Testing six moments of two qubits

X, Y, Z are Pauli matrices. Does any state have these means?
  (a) ⟨X₂⟩ = −0.6, ⟨Z₁⟩ = −0.5, ⟨X₁X₂⟩ = −0.1, ⟨X₁Z₂⟩ = 0.8, ⟨Z₁X₂⟩ = 1, ⟨Z₁Z₂⟩ = 0
  (b) ⟨X₂⟩ = 1, ⟨Z₁⟩ = 0.8, ⟨X₁X₂⟩ = −0.7, ⟨X₁Z₂⟩ = 0, ⟨Z₁X₂⟩ = 0.8, ⟨Z₁Z₂⟩ = 0
  (c) ⟨X₂⟩ = 0.6, ⟨Z₁⟩ = 0.8, ⟨X₁X₂⟩ = 0, ⟨X₁Z₂⟩ = −0.8, ⟨Z₁X₂⟩ = 1, ⟨Z₁Z₂⟩ = −0.1
  (d) ⟨X₂⟩ = −0.6, ⟨Z₁⟩ = 0.6, ⟨X₁X₂⟩ = 0, ⟨X₁Z₂⟩ = −0.8, ⟨Z₁X₂⟩ = −1, ⟨Z₁Z₂⟩ = 0

(a) For A = x₁·X₁ + x₂·Z₁ + x₃·X₂ + x₄·Z₁X₂ + x₅·Z₂ with real x, every state has ⟨A†A⟩ = xᵀMx ≥ 0. Here Mᵢⱼ is the real part of ⟨Oᵢ†Oⱼ⟩, for the operators O in A:
  M₁₁ = 1; M₁₂ = 0; M₁₃ = ⟨X₁X₂⟩; M₁₄ = 0; M₁₅ = ⟨X₁Z₂⟩
  M₂₂ = 1; M₂₃ = ⟨Z₁X₂⟩; M₂₄ = ⟨X₂⟩; M₂₅ = ⟨Z₁Z₂⟩
  M₃₃ = 1; M₃₄ = ⟨Z₁⟩; M₃₅ = 0
  M₄₄ = 1; M₄₅ = 0
  M₅₅ = 1
With the given numbers, M = [[1, 0, −0.1, 0, 0.8], [0, 1, 1, −0.6, 0], [−0.1, 1, 1, −0.5, 0], [0, −0.6, −0.5, 1, 0], [0.8, 0, 0, 0, 1]]. No principal 2 × 2 minor is negative. Completing squares,
  10xᵀMx = (2/5)(4x₁ + 5x₅)² + (1/90)(18x₁ − 5x₃)² + (2/5)(5x₂ + 5x₃ − 3x₄)² + (1/160)(5x₃ + 32x₄)² − (125/288)x₃².

The squared forms are independent, so a negative coefficient makes xᵀMx negative for some x, and no state has these means. For example, A = X₁ − 3Z₁ + 3X₂ − Z₂ demands 20 + 6⟨X₁X₂⟩ − 2⟨X₁Z₂⟩ − 18⟨Z₁X₂⟩ + 6⟨Z₁Z₂⟩ ≥ 0, but 20 + 6·(−0.1) − 2·0.8 − 18 = −0.2.

(b) With the given numbers, M = [[1, 0, −0.7, 0, 0], [0, 1, 0.8, 1, 0], [−0.7, 0.8, 1, 0.8, 0], [0, 1, 0.8, 1, 0], [0, 0, 0, 0, 1]]. Completing squares,
  10xᵀMx = 10x₅² + (1/10)(10x₁ − 7x₃)² + (2/5)(5x₂ + 4x₃ + 5x₄)² − (13/10)x₃².

No state has these means: A = X₁ − Z₁ + 2X₂ − Z₁X₂ demands 7 + 4⟨X₁X₂⟩ − 4⟨Z₁X₂⟩ + 2⟨X₂⟩ − 4⟨Z₁⟩ ≥ 0, but 7 + 4·(−0.7) − 4·0.8 + 2 − 4·0.8 = −0.2.

(c) With the given numbers, M = [[1, 0, 0, 0, −0.8], [0, 1, 1, 0.6, −0.1], [0, 1, 1, 0.8, 0], [0, 0.6, 0.8, 1, 0], [−0.8, −0.1, 0, 0, 1]]. Completing squares,
  10xᵀMx = (2/5)(5x₁ − 4x₅)² + (1/90)(−5x₂ + 18x₅)² + (2/5)(5x₂ + 5x₃ + 4x₄)² + (2/45)(−5x₂ + 9x₄)² − (25/18)x₂².

No state has these means: A = 3Z₁ − 4X₂ + Z₁X₂ + Z₂ demands 27 − 24⟨Z₁X₂⟩ + 6⟨X₂⟩ + 6⟨Z₁Z₂⟩ − 8⟨Z₁⟩ ≥ 0, but 27 − 24 + 6·0.6 + 6·(−0.1) − 8·0.8 = −0.4.

(d) With the given numbers, M = [[1, 0, 0, 0, −0.8], [0, 1, −1, −0.6, 0], [0, −1, 1, 0.6, 0], [0, −0.6, 0.6, 1, 0], [−0.8, 0, 0, 0, 1]]. Completing squares,
  5xᵀMx = (1/5)(5x₁ − 4x₅)² + (9/5)x₅² + (1/5)(5x₂ − 5x₃ − 3x₄)² + (16/5)x₄².

No square has a negative coefficient, which proves nothing by itself. But the means are those of 2|↑↑⟩ − 2|↑↓⟩ − |↓↑⟩ − |↓↓⟩ (with Z = 1 on ↑), of squared norm 10.